A sum of squares for the cluster model in a field on an open chain of three sites

Each site has a spin ½ with Pauli matrices X, Y, Z, and a string is a product of these. Enclose the lowest eigenvalue E₀ of
  (a) H = −X₁Z₂ − 2Z₁X₂Z₃ − Z₂X₃ − Y₁ − 3Y₂ − Y₃
  (b) H = −2X₁Z₂ − 2Z₁X₂Z₃ − 2Z₂X₃ − Y₁ − Y₂ − 3Y₃

Bounds are rounded outwards (lower ones down, upper ones up). Unless stated otherwise, percentages come from the rounded numbers as printed.

(a) Giving each term its own lowest eigenvalue, E₀ ≥ −9. The aim is to write the energy as a constant plus squares A†A, whose means cannot be negative. H is unchanged by the site permutation (1 3). Average the ground state over the group that this generates, and write ≃ between operators that then have equal means. Then H ≃ −2X₁Z₂ − 2Z₁X₂Z₃ − 2Y₁ − 3Y₂. In A†A, two strings with real coefficients leave a cross term only if they commute, and a relative factor i reverses that. Take
  A₁ = 3Z₂X₃ − Y₂ + 3Y₃ − 9Z₁ − X₂ − 7iX₁ + 5iY₁Z₂
    A₁†A₁ = 175 − 54Z₁Z₂X₃ − 6Y₂Y₃ + 18Z₁Y₂ + 10Y₁X₂ − 54Z₁Y₃ − 6X₂Y₃ + 18Z₁X₂ − 126Y₁ − 90X₁Z₂ − 10Y₁Y₂ ≃ 175 − 54Z₁Z₂X₃ − 16Y₁Y₂ + 18Z₁Y₂ + 4Y₁X₂ − 54Y₁Z₃ + 18Z₁X₂ − 126Y₁ − 90X₁Z₂
  A₂ = 2Y₃ + 3Z₁ − iX₂X₃ + 5iZ₂Z₃ − 6X₂Z₃ − Z₁Y₂Y₃
    A₂†A₂ = 76 + 12Z₁Y₃ − 4X₂Z₃ − 20Z₂X₃ − 4Z₁Y₂ − 36Z₁X₂Z₃ + 4Y₂Y₃ − 12Y₃ − 60Y₂ + 12Z₁Z₂X₃ ≃ 76 + 12Y₁Z₃ − 4Z₁X₂ − 20X₁Z₂ − 4Z₁Y₂ − 36Z₁X₂Z₃ + 4Y₁Y₂ − 12Y₁ − 60Y₂ + 12Z₁Z₂X₃
Let W = 2A₁†A₁ + 9A₂†A₂, and compare it with the energy term by term:
operator | coefficient in W | in 180H
X₁Z₂ | 2·(−90) + 9·(−20) = −360 | −360
Z₁X₂Z₃ | 9·(−36) = −324 | −360
Y₁ | 2·(−126) + 9·(−12) = −360 | −360
Y₂ | 9·(−60) = −540 | −540
Z₁Z₂X₃ | 2·(−54) + 9·12 = 0 | 0
Y₁Y₂ | 2·(−16) + 9·4 = 4 | 0
Z₁Y₂ | 2·18 + 9·(−4) = 0 | 0
Y₁X₂ | 2·4 = 8 | 0
Y₁Z₃ | 2·(−54) + 9·12 = 0 | 0
Z₁X₂ | 2·18 + 9·(−4) = 0 | 0
1 | 2·175 + 9·76 = 1034 | 0
So 180H ≃ W − 1034 − 36Z₁X₂Z₃ − 4Y₁Y₂ − 8Y₁X₂. As ⟨W⟩ ≥ 0 and no string's mean exceeds 1 in size, E₀ ≥ (−1034 − 36 − 4 − 8)/180 = −541/90 ≥ −6.0112.

For an upper bound, take the state (unnormalized, with Z = 1 on ↑):
  6|↑↑↑⟩ + (3 + 4i)|↑↑↓⟩ + (4 + 5i)|↑↓↑⟩ − 5|↑↓↓⟩ + (3 + 4i)|↓↑↑⟩ + (−1 + i)|↓↑↓⟩ − 5|↓↓↑⟩ − 2i|↓↓↓⟩ on sites 1, 2 and 3, with ⟨Y₁⟩ = ⟨Y₃⟩ = 44/61, ⟨Y₂⟩ = 48/61, ⟨X₁Z₂⟩ = ⟨Z₂X₃⟩ = 26/61, ⟨Z₁X₂Z₃⟩ = 104/183
This gives ⟨H⟩ = −26/61 − 2·(104/183) − 26/61 − 44/61 − 3·(48/61) − 44/61 = −1060/183 ≤ −5.7923.

Hence −6.0112 ≤ E₀ ≤ −5.7923, a gap of 3.8% of the trial energy's depth below the spectrum's mean (at 0). Numerically (uncertified) E₀ ≈ −5.8287, so the lower bound has 83% of the slack. Of the unrounded lower bound's slack in the ground state, in shares rounded to add up, the squares in turn hold 6%, 12%, and the leftover terms 82%.

(b) Term by term, E₀ ≥ −11. Take
  A₁ = 8Z₁X₂Z₃ − 2Y₂ + 3iX₁X₂Z₃ − 3iZ₁Z₂Z₃ − 6Y₁Y₂Z₃
    A₁†A₁ = 122 − 48Y₁ − 48Y₂ − 96X₁Z₂ − 12X₁Z₂Z₃ − 12Z₁X₂Z₃ + 24Y₁Z₃ + 18Y₁Y₂
  A₂ = 2X₁Z₂ − Y₁ + 10Z₃ + 7iX₃ − 4iZ₂Y₃ − 4Z₁X₂ − 3X₁X₃
    A₂†A₂ = 195 + 16X₁Z₂Z₃ − 16Y₁Y₂ − 92Z₂X₃ − 20Y₁Z₃ − 140Y₃ − 80Z₁X₂Z₃ + 32Z₁Y₂Y₃
Let W = A₁†A₁ + A₂†A₂:
operator | in W | in 48H
X₁Z₂ | −96 | −96
Z₁X₂Z₃ | −12 − 80 = −92 | −96
Z₂X₃ | −92 | −96
Y₁ | −48 | −48
Y₂ | −48 | −48
Y₃ | −140 | −144
X₁Z₂Z₃ | −12 + 16 = 4 | 0
Y₁Z₃ | 24 − 20 = 4 | 0
Y₁Y₂ | 18 − 16 = 2 | 0
Z₁Y₂Y₃ | 32 | 0
1 | 122 + 195 = 317 | 0
So 48H = W − 317 − 4Z₁X₂Z₃ − 4Z₂X₃ − 4Y₃ − 4X₁Z₂Z₃ − 4Y₁Z₃ − 2Y₁Y₂ − 32Z₁Y₂Y₃. Thus E₀ ≥ (−317 − 4 − 4 − 4 − 4 − 4 − 2 − 32)/48 = −371/48 ≥ −7.7292.

For an upper bound, take the state:
  7|↑↑↑⟩ + (5 + 5i)|↑↑↓⟩ + (5 + 5i)|↑↓↑⟩ − 7|↑↓↓⟩ + (5 + 2i)|↓↑↑⟩ + (2 + 4i)|↓↑↓⟩ + (−5 − 2i)|↓↓↑⟩ + (4 − i)|↓↓↓⟩ on sites 1, 2 and 3, with ⟨Y₁⟩ = 92/293, ⟨Y₂⟩ = 104/293, ⟨Y₃⟩ = 198/293, ⟨X₁Z₂⟩ = 256/293, ⟨Z₂X₃⟩ = 212/293, ⟨Z₁X₂Z₃⟩ = 206/293
This gives ⟨H⟩ = −2·(256/293) − 2·(206/293) − 2·(212/293) − 92/293 − 104/293 − 3·(198/293) = −2138/293 ≤ −7.2969.

Hence −7.7292 ≤ E₀ ≤ −7.2969, a gap of 5.9% of the trial energy's depth below the spectrum's mean (at 0). Numerically E₀ ≈ −7.3162, so the lower bound has 96% of the slack. The squares hold 13%, 11%, and the leftover terms 76%.